When does the tail 1/r⁶ + 4/r⁷ outside a hard core first bind in the s wave? Pointwise and averaged bounds

Take H = −∇² − g v(r) (ħ = 1, mass ½) in the continuum in three dimensions, with v(r) = 1/r⁶ + 4/r⁷ outside a hard core at r = 1, where the wavefunction vanishes. Bound states with ℓ = 0 appear at g = g₁, g₂, …. Write the radial function at zero energy as f/r, and bound g₁ by iterating from f₀ = 1. Compare the start 1 − 1/r⁴, and the case of ℓ = 1.

Bounds are rounded outwards (lower ones down, upper ones up), and Temple's parameter ρ is rounded down. Errors and gaps come from the printed numbers.

Let h = Gf be the bounded solution of −h″ = v f with h(1) = 0. G has a positive kernel and eigenvalues 1/gⱼ, so g₁ lies between the extremes of f/Gf for any positive f (Collatz–Wielandt). Put fₙ₊₁ = Gfₙ.

v f₀ = 1/r⁶ + 4/r⁷
f₁ = 11/60 − 1/(20r⁴) − 2/(15r⁵)
f₀/f₁ has its minimum 1/(11/60) = 60/11 ≈ 5.4545 at r = ∞, and diverges at r = 1. Indeed f₀ − (60/11)f₁ = z⁴(3 + 8z)/11 ≥ 0, with z = 1/r.
v f₁ = 11/(60r⁶) + 11/(15r⁷) − 1/(20r¹⁰) − 1/(3r¹¹) − 8/(15r¹²)
f₂ = 5789/237600 − 11/(1200r⁴) − 11/(450r⁵) + 1/(1440r⁸) + 1/(270r⁹) + 4/(825r¹⁰)
f₁/f₂ has its minimum (11/60)/(5789/237600) = 43560/5789 ≈ 7.5246 at r = ∞, and has its maximum, from the slopes, (13/15)/(59/825) = 715/59 ≈ 12.119 at r = 1. Indeed f₁ − (43560/5789)f₂ = z⁴(1 − z)(6591 + 24167z + 24167z² + 24167z³ + 22352z⁴ + 12672z⁵)/347340 ≥ 0, with z = 1/r. Then f₃ and f₄ are found in the same way, but not written out.

G is symmetric, so aᵢ₊ⱼ = ∫₁^∞ v fᵢ fⱼ dr depends only on i + j, and each aₖ/aₖ₊₁ is a Rayleigh quotient above g₁.
a₀ = 1/5 + 2/3 = 13/15 ≈ 0.8666667
a₁ = 11/300 + 11/90 − 1/180 − 1/30 − 8/165 = 59/825 ≈ 0.07151515, a₀/a₁ = 715/59 ≈ 12.11864
a₂ = 119/14625 ≈ 0.008136752, a₁/a₂ = 11505/1309 ≈ 8.789152
a₃ ≈ 0.00096255509, a₂/a₃ ≈ 8.453285
a₄ ≈ 0.00011468008, a₃/a₄ ≈ 8.393394

Temple's inequality needs a number ρ ≤ g₂. Here Tr G = ∫₁^∞ r v (1 − 1/r) dr = 11/60 ≈ 0.18333, so g₁ ≤ a₁/a₂ ≤ 8.79 gives g₂ ≥ 1/(11/60 − 1/8.79) ≥ 14.3. With ρ = 14.3, g₁ ≥ (ρaₖ₊₁ − aₖ)/(ρaₖ₊₂ − aₖ₊₁) if the numerator is positive, and k = 0 gives about 0.156000/0.0448404. The row for fₙ gives the extremes of fₙ₋₁/fₙ, and then Temple's lower and Rayleigh's upper bound from the unrounded moments up to a₂ₙ, each pair with its relative gap.

iterate | least ratio | greatest | gap/g₁ | Temple | Rayleigh | gap/g₁
f₁ | 5.45 | none | open | 3.47 | 8.79 | 64%
f₂ | 7.52 | 12.12 | 55% | 8.308 | 8.394 | 1.0%
f₃ | 8.15 | 8.79 | 7.6% | 8.3749 | 8.37865 | 0.045%
f₄ | 8.326 | 8.454 | 1.5% | 8.37779 | 8.377965 | 0.0021%

A validated node count gives 8.3779308 < g₁ < 8.3779309, and g₂ ≈ 38.38. Measured from the middle of that interval, the last step divided the least ratio's error by 4.4 and Rayleigh's by 21. Knowing g₂ ≥ 38.3 would raise Temple's bound at f₂ to 8.3765, and cut its error from 0.83% to 0.017%.

Starting instead from f₀ = 1 − 1/r⁴:
v f₀ = 1/r⁶ + 4/r⁷ − 1/r¹⁰ − 4/r¹¹
f₁ = 1/8 − 1/(20r⁴) − 2/(15r⁵) + 1/(72r⁸) + 2/(45r⁹)
f₀/f₁ has an interior minimum just above 7.95 at r ≈ 2.1, and has its maximum, from the slopes, 4/(16/45) = 45/4 = 11.25 at r = 1.
v f₁ = 1/(8r⁶) + 1/(2r⁷) − 1/(20r¹⁰) − 1/(3r¹¹) − 8/(15r¹²) + 1/(72r¹⁴) + 1/(10r¹⁵) + 8/(45r¹⁶)
f₂ = 46811/3088800 − 1/(160r⁴) − 1/(60r⁵) + 1/(1440r⁸) + 1/(270r⁹) + 4/(825r¹⁰) − 1/(11232r¹²) − 1/(1820r¹³) − 4/(4725r¹⁴)
f₁/f₂ has its minimum (1/8)/(46811/3088800) = 386100/46811 ≈ 8.2481 at r = ∞, and has its maximum, from the slopes, (16/45)/(27718/675675) = 120120/13859 ≈ 8.6673 at r = 1. Indeed f₁ − (386100/46811)f₂ = z⁴(1 − z)(182889 + 670593z + 670593z² + 670593z³ + 1633303z⁴ + 3272535z⁵ − 1444905z⁶ − 1444905z⁷ − 1358280z⁸ − 823680z⁹)/117963720 ≥ 0, with z = 1/r.
a₀ = 1/5 + 2/3 − 2/9 − 4/5 + 1/13 + 2/7 = 848/4095 ≈ 0.2070818
a₁ = 5372216/218243025 ≈ 0.02461575, a₀/a₁ = 5649270/671527 ≈ 8.412573
a₂ ≈ 0.0029357793, a₁/a₂ ≈ 8.384742
So a₁/a₂ gives g₁ ≤ 8.3848, an error of 0.082% instead of 4.9%, and f₁/f₂ lies between 8.24 and 8.67, a gap of 5.1% instead of 55%.

For ℓ = 1, the radial function is f/r², −h″ + 2h′/r = v f with h(1) = 0, and aᵢ₊ⱼ = ∫₁^∞ v fᵢ fⱼ dr/r². From f₀ = 1:
v f₀ = 1/r⁶ + 4/r⁷
f₁ = 19/140 − 1/(28r⁴) − 1/(10r⁵)
f₀/f₁ has its minimum 1/(19/140) = 140/19 ≈ 7.3684 at r = ∞, and diverges at r = 1. Indeed f₀ − (140/19)f₁ = z⁴(5 + 14z)/19 ≥ 0, with z = 1/r.
v f₁ = 19/(140r⁶) + 19/(35r⁷) − 1/(28r¹⁰) − 17/(70r¹¹) − 2/(5r¹²)
f₂ = 1920181/151351200 − 19/(3920r⁴) − 19/(1400r⁵) + 1/(2464r⁸) + 17/(7560r⁹) + 1/(325r¹⁰)
f₁/f₂ has its minimum (19/140)/(1920181/151351200) = 20540520/1920181 ≈ 10.697 at r = ∞, and has its maximum, from the slopes, (9/14)/(1387/42042) = 27027/1387 ≈ 19.486 at r = 1. Indeed f₁ − (20540520/1920181)f₂ = z⁴(1 − z)(619615 + 2354537z + 2354537z² + 2354537z³ + 2187812z⁴ + 1264032z⁵)/38403620 ≥ 0, with z = 1/r.
a₀ = 1/7 + 1/2 = 9/14 ≈ 0.6428571
a₁ = 19/980 + 19/280 − 1/308 − 17/840 − 2/65 = 1387/42042 ≈ 0.03299082, a₀/a₁ = 27027/1387 ≈ 19.48594
a₂ ≈ 0.0024557417, a₁/a₂ = 39612720/2948657 ≈ 13.43416
a₃ ≈ 0.00019283810, a₂/a₃ ≈ 12.73473
a₄ ≈ 0.000015319171, a₃/a₄ ≈ 12.58802
Tr G² = 13159/1891890 ≈ 0.0069555 and g₁ ≤ a₁/a₂ ≤ 13.44 allow ρ = 26.5. Temple's quotient at f₂ is about 0.00265447/0.000213120, so the moments give 12.455 ≤ g₁ ≤ 12.589, while f₁/f₂ lies between 10.6 and 19.5. These gaps are 1.1% and 71% of the node count's g₁ ≈ 12.54.